Frustration among ten commuting Pauli strings on six qubits

Each site has a spin ½ with Pauli matrices X, Y, Z, and a string is a product of these. Using the relations among its commuting terms, find the lowest eigenvalue E₀ of
  (a) H = −Z₁Y₂ − 2Z₁Z₄ − 2Y₂Z₄ − 2Y₂X₅ − 2Y₂Y₆ − 2X₃Z₄ + 2X₃X₅ − X₃Y₆ + Z₄X₅ − 2X₅Y₆
  (b) H = 2X₁Y₅ + 2X₁X₆ − 2Y₂Z₃ − 5Y₂Y₄ − 5Y₂X₆ − 4Z₃Y₄ − 3Z₃X₆ − 5Y₄Y₅ + 4Y₄X₆ − 2Y₅X₆
  (c) H = −3Z₁Z₃ − 4Z₁X₄ − 2Z₁X₅ − 4Z₁Z₆ − 3X₂Z₃ + 5X₂X₄ + 5Z₃X₄ + 4Z₃Z₆ − 2X₄Z₆ + 5X₅Z₆
  (d) H = −X₁Z₃ + 2X₁Z₄ − X₁Z₆ − 3Y₂Z₃ + 2Y₂Z₄ + Y₂X₅ − 3Y₂Z₆ + 2Z₃X₅ + 3Z₄X₅ − 2X₅Z₆

(a) Give each string the sign that H favours: g₁ = Z₁Y₂, g₂ = Z₁Z₄, g₃ = Y₂Z₄, g₄ = Y₂X₅, g₅ = Y₂Y₆, g₆ = X₃Z₄, g₇ = −X₃X₅, g₈ = X₃Y₆, g₉ = −Z₄X₅, g₁₀ = X₅Y₆. With the projectors uₖ = (1 − gₖ)/2,
  H = −17 + 2u₁ + 4u₂ + 4u₃ + 4u₄ + 4u₅ + 4u₆ + 4u₇ + 2u₈ + 2u₉ + 4u₁₀.

Where a product is −1, at least one factor is −1. Among the frustrated products are
  g₃g₄g₉ = (Z₄X₅)(−Z₄X₅) = −1, so u₃ + u₄ + u₉ ≥ 1
  g₇g₈g₁₀ = (−X₅Y₆)(X₅Y₆) = −1, so u₇ + u₈ + u₁₀ ≥ 1
  g₃g₄g₆g₇ = (Z₄X₅)(X₃Z₄)(−X₃X₅) = (X₃X₅)(−X₃X₅) = −1, so u₃ + u₄ + u₆ + u₇ ≥ 1
With weights 2, 2 and 2 they add up to 4u₃ + 4u₄ + 2u₆ + 4u₇ + 2u₈ + 2u₉ + 2u₁₀ ≥ 6. No coefficient exceeds H's, so E₀ ≥ −17 + 6 = −11.

The strings g₁, g₂, g₄, g₅ and g₆ are independent, so some state has g₁ = g₂ = g₄ = g₅ = g₆ = 1. In it
  g₃ = g₁g₂ = 1
  g₇ = −g₁g₂g₄g₆ = −1
  g₈ = g₁g₂g₅g₆ = 1
  g₉ = −g₁g₂g₄ = −1
  g₁₀ = g₄g₅ = 1
It pays for g₇ and g₉, and has energy −17 + 4 + 2 = −11. The bounds meet, so E₀ = −11.

(b) Let g₁ = −X₁Y₅, g₂ = −X₁X₆, g₃ = Y₂Z₃, g₄ = Y₂Y₄, g₅ = Y₂X₆, g₆ = Z₃Y₄, g₇ = Z₃X₆, g₈ = Y₄Y₅, g₉ = −Y₄X₆, g₁₀ = Y₅X₆. Then
  H = −34 + 4u₁ + 4u₂ + 4u₃ + 10u₄ + 10u₅ + 8u₆ + 6u₇ + 10u₈ + 8u₉ + 4u₁₀.

Among the frustrated products are
  g₄g₅g₉ = (Y₄X₆)(−Y₄X₆) = −1, so u₄ + u₅ + u₉ ≥ 1
  g₈g₉g₁₀ = (−Y₅X₆)(Y₅X₆) = −1, so u₈ + u₉ + u₁₀ ≥ 1
With weights 4 and 4 they add up to 4u₄ + 4u₅ + 4u₈ + 8u₉ + 4u₁₀ ≥ 8, so E₀ ≥ −34 + 8 = −26.

The strings g₁, g₂, g₃, g₄ and g₅ are independent, so some state has g₁ = g₂ = g₃ = g₄ = g₅ = 1. In it
  g₆ = g₃g₄ = 1
  g₇ = g₃g₅ = 1
  g₈ = g₁g₂g₄g₅ = 1
  g₉ = −g₄g₅ = −1
  g₁₀ = g₁g₂ = 1
It pays for g₉, and has energy −34 + 8 = −26. The bounds meet, so E₀ = −26.

(c) Let g₁ = Z₁Z₃, g₂ = Z₁X₄, g₃ = Z₁X₅, g₄ = Z₁Z₆, g₅ = X₂Z₃, g₆ = −X₂X₄, g₇ = −Z₃X₄, g₈ = −Z₃Z₆, g₉ = X₄Z₆, g₁₀ = −X₅Z₆. Then
  H = −37 + 6u₁ + 8u₂ + 4u₃ + 8u₄ + 6u₅ + 10u₆ + 10u₇ + 8u₈ + 4u₉ + 10u₁₀.

Among the frustrated products are
  g₁g₂g₇ = (Z₃X₄)(−Z₃X₄) = −1, so u₁ + u₂ + u₇ ≥ 1
  g₁g₄g₈ = (Z₃Z₆)(−Z₃Z₆) = −1, so u₁ + u₄ + u₈ ≥ 1
  g₃g₄g₁₀ = (X₅Z₆)(−X₅Z₆) = −1, so u₃ + u₄ + u₁₀ ≥ 1
With weights 2, 4 and 4 they add up to 6u₁ + 2u₂ + 4u₃ + 8u₄ + 2u₇ + 4u₈ + 4u₁₀ ≥ 10, so E₀ ≥ −37 + 10 = −27.

The strings g₁, g₂, g₃, g₄ and g₅ are independent, so some state has g₁ = g₃ = −1, g₂ = g₄ = g₅ = 1. In it
  g₆ = −g₁g₂g₅ = 1
  g₇ = −g₁g₂ = 1
  g₈ = −g₁g₄ = 1
  g₉ = g₂g₄ = 1
  g₁₀ = −g₃g₄ = 1
It pays for g₁ and g₃, and has energy −37 + 6 + 4 = −27. The bounds meet, so E₀ = −27.

(d) Let g₁ = X₁Z₃, g₂ = −X₁Z₄, g₃ = X₁Z₆, g₄ = Y₂Z₃, g₅ = −Y₂Z₄, g₆ = −Y₂X₅, g₇ = Y₂Z₆, g₈ = −Z₃X₅, g₉ = −Z₄X₅, g₁₀ = X₅Z₆. Then
  H = −20 + 2u₁ + 4u₂ + 2u₃ + 6u₄ + 4u₅ + 2u₆ + 6u₇ + 4u₈ + 6u₉ + 4u₁₀.

Among the frustrated products are
  g₆g₇g₁₀ = (−X₅Z₆)(X₅Z₆) = −1, so u₆ + u₇ + u₁₀ ≥ 1
  g₄g₅g₈g₉ = (−Z₃Z₄)(−Z₃X₅)(−Z₄X₅) = (Z₄X₅)(−Z₄X₅) = −1, so u₄ + u₅ + u₈ + u₉ ≥ 1
With weights 2 and 4 they add up to 4u₄ + 4u₅ + 2u₆ + 2u₇ + 4u₈ + 4u₉ + 2u₁₀ ≥ 6, so E₀ ≥ −20 + 6 = −14.

The strings g₁, g₂, g₃, g₄ and g₆ are independent, so some state has g₁ = g₂ = g₃ = g₄ = 1, g₆ = −1. In it
  g₅ = g₁g₂g₄ = 1
  g₇ = g₁g₃g₄ = 1
  g₈ = g₄g₆ = −1
  g₉ = −g₁g₂g₄g₆ = 1
  g₁₀ = −g₁g₃g₄g₆ = 1
It pays for g₆ and g₈, and has energy −20 + 2 + 4 = −14. The bounds meet, so E₀ = −14.